Orientation of ClMgI in 100 kV/cm and 4 GW/cm²

Treat ClMgI as a rigid linear rotor with B = 0.7682 GHz. A static field of 100 kV/cm acts on its dipole of 0.56 D, and a nonresonant laser of 4 GW/cm², polarized along that field, acts on its polarizability anisotropy of 5.1 Å³ (B3LYP/def2-TZVPPD). The coupling is 0.5034 GHz per D·kV/cm and 0.3163 GHz per Å³·GW/cm². In units of B, rounded, with constants dropped and nuclear spin ignored,

H = J² − 36.7 cos θ − 8.4 cos²θ,

where θ is the angle between axis and field. The angular momentum J has projection M = 0 on the field. Bound the lowest energy E in this sector, and its ⟨cos θ⟩. All claims are about this model, not about experiment.

Bounds, including derived ones and the tabulated min U and max U, are rounded outwards (lower ones down, upper ones up). Slacks come from the printed numbers.

Put c = cos θ and write the state's θ dependence as f(c). Then H takes f to −(1 − c²)f″ + 2cf′ + (−36.7c − 8.4c²)f. Dropping the derivatives gives E ≥ −45.10, from c = 1. The field-free state f = 1 has ⟨c⟩ = 0 and ⟨c²⟩ = 1/3, so E ≤ −2.80.

For f = exp(∫W dc) the local energy is

U = −36.7c − 8.4c² + 2cW − (1 − c²)(W′ + W²),

and Barta's inequalities put E between its least and greatest values on [−1, 1]. The least is concave in W, so finding a good polynomial W is a convex problem.

W = 4.84 gives U = −23.4256 − 27.02c + 15.0256c², with minimum −35.573 at c = 0.9.

W = 5.613 − 0.7798c gives U ≈ −30.72597 − 16.71997c + 20.15828c² − 8.75403c³ + 0.60809c⁴, with minima −35.4338 at c = 0.81 and −35.4336 at c = 1.

W = 5.945 − 1.46766c + 0.36203c² gives U ≈ −33.875365 − 8.083583c + 16.081482c² − 14.939684c³ + 6.327497c⁴ − 1.062674c⁵ + 0.131066c⁶, with minima −35.42228 at c = 0.68 and −35.42230 at c = 0.94.

In the table, Ritz's upper bound uses a polynomial f of one degree more than W. Degree 25 gives E ≤ −35.42114812, which is 32.6 below the field-free state's energy. Slack is the distance from min U up to that bound, relative to 32.6. The moments are those of the dual optimum, an uncertified distribution on the lowest points of U.

degree of W | min U | slack | max U | Ritz | ⟨c⟩ | ⟨c²⟩ | time
0 | −35.58 | 0.49% | 19 | −24 | 0.902 | 0.814 | 40 ms
1 | −35.434 | 0.039% | 16 | −31.6 | 0.900 | 0.819 | 60 ms
2 | −35.4223 | 0.0035% | 13 | −34.3 | 0.900 | 0.820 | 90 ms
3 | −35.42131 | 0.00050% | 11 | −35.18 | 0.900 | 0.820 | 100 ms
5 | −35.4211530 | 1.5×10⁻⁵% | 7 | −35.4170 | 0.900 | 0.820 | 300 ms

The state of degree 25 has ⟨c⟩ = 0.900 and ⟨c²⟩ = 0.820. Altogether −35.4211530 ≤ E ≤ −35.42114812, or about −27.21 GHz for ClMgI. Barta's lower bound is closer than Ritz's upper one in every row. The constant W = 36.7/2 would make U flat, and the bound exact, if the cos²θ coupling were W² ≈ 337 in place of 8.4.

E is concave in the coupling x = 36.7 of cos θ, with slope −⟨cos θ⟩. Lower bounds on either side (each from its own W), with the Ritz bound at x (rounded up), therefore enclose the slope. W of degree 0 gives E ≥ −26.61 at x = 26.7 and E ≥ −44.64 at 46.7, so (−26.61 + 35.42)/10 ≤ ⟨cos θ⟩ ≤ (−35.42 + 44.64)/10, or 0.881 ≤ ⟨cos θ⟩ ≤ 0.922. W of degree 1 gives E ≥ −32.738 at x = 33.7 and E ≥ −38.139 at 39.7, so (−32.738 + 35.421)/3 ≤ ⟨cos θ⟩ ≤ (−35.421 + 38.139)/3, or 0.894 ≤ ⟨cos θ⟩ ≤ 0.906. W of degree 5 gives E ≥ −35.331142 at x = 36.6 and E ≥ −35.511176 at 36.8, so (−35.331142 + 35.421148)/0.1 ≤ ⟨cos θ⟩ ≤ (−35.421148 + 35.511176)/0.1, or 0.90006 ≤ ⟨cos θ⟩ ≤ 0.90028. The mean dipole of ClMgI along the field is between 0.50403 and 0.50416 D.

Gaps and ratios use the printed bounds unless stated. Intermediate decimals and uncertified values are each rounded from full precision. The final lower bound is the table's at degree 5.